Bottom of the lowest band, from local energies, in a square lattice with plane group p4gm

A particle in the infinite continuum has H = −∇² + V, where

V = −0.5 C₁ − 0.3 C₂
C₁ = cos x cos y
C₂ = sin 2x sin y − sin x sin 2y

Lengths are in units of a/2π and energies of (2πħ/a)²/2m, for a square of side a. Reciprocal vectors G = (h, j) have integer entries, and |G|² = h² + j². Bound the least energy E₀, which is measured from V's mean.

Bounds are rounded outwards (lower ones down, upper ones up). Percentages come from the printed numbers.

Term by term V ≥ −(0.5×1 + 0.3×2) = −1.1, and subdividing the cell proves V ≥ v = −0.501. To improve on E₀ ≥ −0.501, write H = (∇ + ∇S)†·(∇ + ∇S) + ε, with S real and periodic. Here ε = V + ∇²S − |∇S|² is the local energy of exp(−S). The first term is nonnegative and annihilates exp(−S), so min ε ≤ E₀ ≤ max ε (Barta).

Build S from C₁ and C₂. Each symmetrized wave C below has −∇²C = tC, so its coefficient in ∇Cᵢ·∇Cⱼ is that in CᵢCⱼ times (tᵢ + tⱼ − t)/2.

wave | t | size at most
C₁ | 2 | 1
C₂ | 5 | 2
C₃ = cos 2x + cos 2y | 4 | 2
C₄ = cos 2x cos 2y | 8 | 1
C₅ = cos 3x cos y + cos x cos 3y | 10 | 2
C₆ = sin 3x sin 2y − sin 2x sin 3y | 13 | 2
C₇ = cos 4x + cos 4y | 16 | 2
C₈ = cos 3x cos 3y | 18 | 1
C₉ = cos 4x cos 2y + cos 2x cos 4y | 20 | 2

C₁² = 1/4 + (1/4) C₃ + (1/4) C₄, so |∇C₁|² = 1/2 − (1/2) C₄
C₁C₂ = −(1/4) C₂ + (1/4) C₆, so ∇C₁·∇C₂ = −(1/4) C₂ − (3/4) C₆
C₂² = 1/2 − (1/2) C₁ − (1/4) C₃ + (1/2) C₅ − (1/4) C₇ − (1/2) C₈ + (1/4) C₉, so |∇C₂|² = 5/2 − 2 C₁ − (3/4) C₃ + (3/4) C₇ + 2 C₈ − (5/4) C₉

For S = s₁C₁ + s₂C₂, ε has mean −0.5 s₁² − 2.5 s₂², and its terms include C₁ times −0.5 − 2 s₁ + 2 s₂² and C₂ times −0.3 − 5 s₂ + 0.5 s₁s₂.

The coefficients −0.25 and −0.06 would make ∇²S cancel V. Tuned for a term-by-term estimate, S = −0.25 C₁ − 0.058 C₂ gives
ε = −0.03966 + 0.006728 C₁ − 0.00275 C₂ + 0.002523 C₃ + 0.03125 C₄ + 0.02175 C₆ − 0.002523 C₇ − 0.006728 C₈ + 0.004205 C₉.
The waves add up to at most 0.11221 in size, so E₀ ≥ −0.1519.

Tuned for the true minimum, S = −0.23 C₁ − 0.054 C₂ gives
ε = −0.03374 − 0.034168 C₁ − 0.02379 C₂ + 0.002187 C₃ + 0.02645 C₄ + 0.01863 C₆ − 0.002187 C₇ − 0.005832 C₈ + 0.003645 C₉.
At (0, π/2), ε ≈ −0.0646, and subdivision proves −0.0703 ≤ ε ≤ 0.056 everywhere.

Since min ε is concave in S, it can be maximized numerically, and then proved by subdivision. The listed waves join S in order of their terms' sizes in the last ε above. The shortfall is measured from the upper end of −0.03857342 ≤ E₀ ≤ −0.03857341, which Ritz's method and a Schur complement give in 489 fully symmetric functions (the ground state is positive, so it has that symmetry).

waves in S | rounded coefficients of C₁, C₂ | E₀ ≥ | relative shortfall | time
C₁ and C₂ | −0.23, −0.054 | −0.0679 | 76% | 27 ms
+ C₄, C₆ | −0.24, −0.057 | −0.0477 | 24% | 56 ms
+ C₃, C₈, C₉ | −0.24, −0.058 | −0.0432 | 12% | 56 ms
+ C₅, C₇ | −0.24, −0.058 | −0.0405 | 5.0% | 74 ms
+ 9 more from the previous row's ε | −0.24, −0.058 | −0.038659 | 0.22% | 0.3 s
+ 18 more from the previous row's ε | −0.25, −0.058 | −0.0385746 | 0.0031% | 1.2 s

Second-order perturbation theory gives −0.5²×(1/4)/2 − 0.3²×(1/2)/5 ≈ −0.04025, which is provably too low, by about 4.3% of |E₀|.

Scale V by λ, and compare the first row's bound and relative shortfall with those of the Schur complement on the 4 functions of least t, which lowers λV among the rest to a floor proved afresh for each λ. Barta's bounds use the unrounded coefficients.

λ | E₀ at most | floor of λV | rounded coefficients in S | Barta | Schur
1 | −0.03857341 | −0.501 | −0.23, −0.054 | −0.0679 (76%) | −0.0385766 (0.0083%)
4 | −0.5124 | −2.01 | −0.69, −0.16 | −0.698 (36%) | −0.5145 (0.41%)
16 | −4.34 | −8.01 | −1.7, −0.32 | −4.74 (9.2%) | −4.68 (7.8%)

The Schur bound is the higher at each of these depths.